Bound states of a waveguide junction with three leads

· A · · ↑
B C D E F
↓ · · · ↓

The lettered columns are 3, 1, 3, 1 and 3 wide, and the rows, from the top, 2 and 3 high. Each arrow continues its row or column to infinity. With hard walls, bound the eigenvalues λₙ of −∇² below the continuum.

Bounds are rounded outwards (lower ones down, upper ones up). Gaps and binding energies come from the printed numbers.

The leads are 3 wide, so the continuum's edge is π²/9 = 1.096623. Cutting off the leads and separating these pieces, with Neumann conditions on all sides that aren't entirely wall, can only lower any level that lies below the edge:

piece | size | hard on | levels/π²
A | 1×2 | left, right, top | too high: 1 + (1/4)² = 17/16
BC | 4×3 | left | (1/8)² + 0 = 1/64; too high: (1/8)² + (1/3)² = 73/576
DE | 4×3 | bottom, top | too high: 0 + (1/3)² = 1/9
F | 3×3 | right | (1/6)² + 0 = 1/36; too high: (1/6)² + (1/3)² = 5/36

With two values below 1/9, at most two levels lie there. Hard walls around BCDEF give 130/1089, too high to show binding.

Cut each lead off. A hard wall at the cut raises the levels. A Robin wall with the coefficient κ = √(t − ε), where t is that lead's threshold, can only lower any level that lies below the energy ε. With ε at the edge, finite elements (Lehmann–Goerisch from below, Ritz from above) bracket the count:

lead kept, in widths | Robin levels ≥ | hard levels ≤ | count | time
0 | 0.6839, 0.9051, 1.410 | 1.162 | 0 to 2 | 0.4 s
1/2 | 0.8403, 0.9818, 1.338 | 0.9416, 1.085, 1.485 | 2 | 0.6 s
3/2 | 0.8778, 1.008, 1.160 | 0.8837, 1.024, 1.346 | 2 | 0.3 s

Putting ε at each level gives the lower bounds below, and trial tails that decay at the rate κ give the upper ones. Binding is the edge minus the upper bound.

n | κ | lower | upper | binding/edge | gap/binding
1 | 0.4646 | 0.880653 | 0.880687 | 19.7% | 0.016%
2 | 0.2858 | 1.01487 | 1.01491 | 7.45% | 0.049%

So exactly two levels lie below the edge. The maps give the trial probabilities in percent (uncertified), with the sign of ψ, or ± where both signs matter.

n = 1, with 22% in the leads:
 · <1  ·  ·  ·
 1  1  7 11 58

n = 2, with 29% in the leads:
  ·  <1   ·   ·   ·
+47 +13  +9  <1  −2